Chiral Rabi model with a Stark term and a cross-Kerr term: lowest level of a sector

A doublet (σz = ±1, σ₊ = σ₋† = |↑⟩⟨↓|) couples to untruncated oscillators a and b. In units of a's quantum,
H = a†a + 1.25b†b + σz − 0.1σz a†a + 0.05a†a b†b + 0.8(aσ₊ + a†σ₋) + 0.8(b†σ₊ + bσ₋).
Enclose the lowest energy E among the states that H connects to |0,0,↓⟩ (no quanta in a, none in b).

Bounds are rounded outwards (lower ones down, upper ones up). Gaps, misses and percentage errors come from the printed numbers.

aσ₊ annihilates |0,0,↓⟩, and b†σ₊ and a†σ₋ alternately generate |0,0,↓⟩, |0,1,↑⟩, |1,1,↓⟩, |1,2,↑⟩, |2,2,↓⟩, …. In this chain d(n) = ⟨n|H|n⟩ and β(n) = ⟨n−1|H|n⟩², counting sites from 0.
|j,j,↓⟩: d(2j) = j + 1.25j − 1 + 0.1j + 0.05j² = 0.05j² + 2.35j − 1, β(2j) = 0.64j.
|j,j+1,↑⟩: d(2j+1) = j + 1.25(j+1) + 1 − 0.1j + 0.05j(j+1) = 0.05j² + 2.2j + 2.25, β(2j+1) = 0.64(j+1).
Thus d = −1, 2.25, 1.4, 4.5, 3.9, 6.85, 6.5, 9.3, … and β = 0, 0.64, 0.64, 1.28, 1.28, 1.92, 1.92, 2.56, ….

For any weight q > 0, a link can lower the energy by at most qψ(n)² + (β/q)ψ(n−1)², by a completed square. So H ≥ diag R, with R(n) = d(n) − q(n) − β(n+1)/q(n+1) and q(0) = 0. The weights q(2j) = 2j and q(2j+1) = 2.5(j+1) give
R(2j) = 0.05j² + 2.35j − 1 − 2j − 0.256 = 0.05j² + 0.35j − 1.256,
R(2j+1) = 0.05j² + 2.2j + 2.25 − 2.5(j+1) − 0.32 = 0.05j² − 0.3j − 0.57.
So R = −1.256, −0.57, −0.856, −0.82, −0.356, … and E ≥ R(0) = −1.256.

Now keep sites 0 to 3 exact. For the tail, q(2j) = 2j and q(2j+1) = 2(j+1) give
R(2j) = 0.05j² + 2.35j − 1 − 2j − 0.32 = 0.05j² + 0.35j − 1.32,
R(2j+1) = 0.05j² + 2.2j + 2.25 − 2(j+1) − 0.32 = 0.05j² + 0.2j − 0.07.
Beyond site 3, R(n) ≥ R(4) = −0.42 ≥ x = −1.2014, so there the pivots of H − x, eliminated inwards by p(n) = d(n) − x − β(n+1)/p(n+1), are at least q(n). From q(4) = 4, rounding down:
p(3): 5.7014 − 1.28/4 → 5.3814
p(2): 2.6014 − 1.28/5.3814 → 2.3635
p(1): 3.4514 − 0.64/2.3635 → 3.1806
p(0): 0.2014 − 0.64/3.1806 → 0.0001
All are positive, so E ≥ −1.2014. The state ψ = (100, −25, 8, −2) has Σψ² = 10693 and Σdψ² = −10000 + 1406.25 + 89.6 + 18 = −8486.15, and the links subtract 2(2500√0.64 + 200√0.64 + 16√1.28) ≥ 4356.2, so ⟨H⟩ ≤ (−8486.15 − 4356.2)/10693 ≤ −1.201.

The coupling lowers the level by S = d(0) − E ≈ 0.201. Each row is a separate certificate, whose pivots keep more digits than the worked ones.
last site kept | lower (pivots) | upper (chain cut there) | gap/S | time
1 | −1.205 | −1.186 | 0.095 | 4 ms
2 | −1.2019 | −1.1997 | 0.011 | 4 ms
3 | −1.201231 | −1.201140 | 4.5e-4 | 3 ms
4 | −1.2012152 | −1.2012102 | 2.5e-5 | 3 ms
5 | −1.20121399 | −1.20121382 | 8.5e-7 | 3 ms
6 | −1.2012139513 | −1.2012139458 | 2.7e-8 | 3 ms

The bound −1.256 misses by 27% of S, of which 79% is ⟨R⟩ − R(0) and 21% the dropped squares. Uncertified, ⟨a†a⟩ ≈ 0.00708, ⟨b†b⟩ ≈ 0.0665 and ⟨σz⟩ ≈ −0.881.

Second-order perturbation theory about site 0 gives −1 − 0.64/3.25 ≈ −1.19692, which is too high by 2.1% of S. Fourth order adds (0.64/3.25²)(0.64/3.25 − 0.64/2.4) ≈ −0.00423, and the sum, −1.20115, is too high by 0.032% of S.

With the couplings scaled by λ, new round weights, and the miss and S taken from each row's upper bound:
λ | bound from the least R | E | its miss/S
0.25 | −1.01600 | [−1.01233, −1.01232] | 30%
0.5 | −1.0640 | [−1.0495, −1.0494] | 30%
1.5 | −1.576 | [−1.466, −1.465] | 24%
2 | −2.024 | [−1.857, −1.856] | 20%
3 | −3.304 | [−3.085, −3.084] | 11%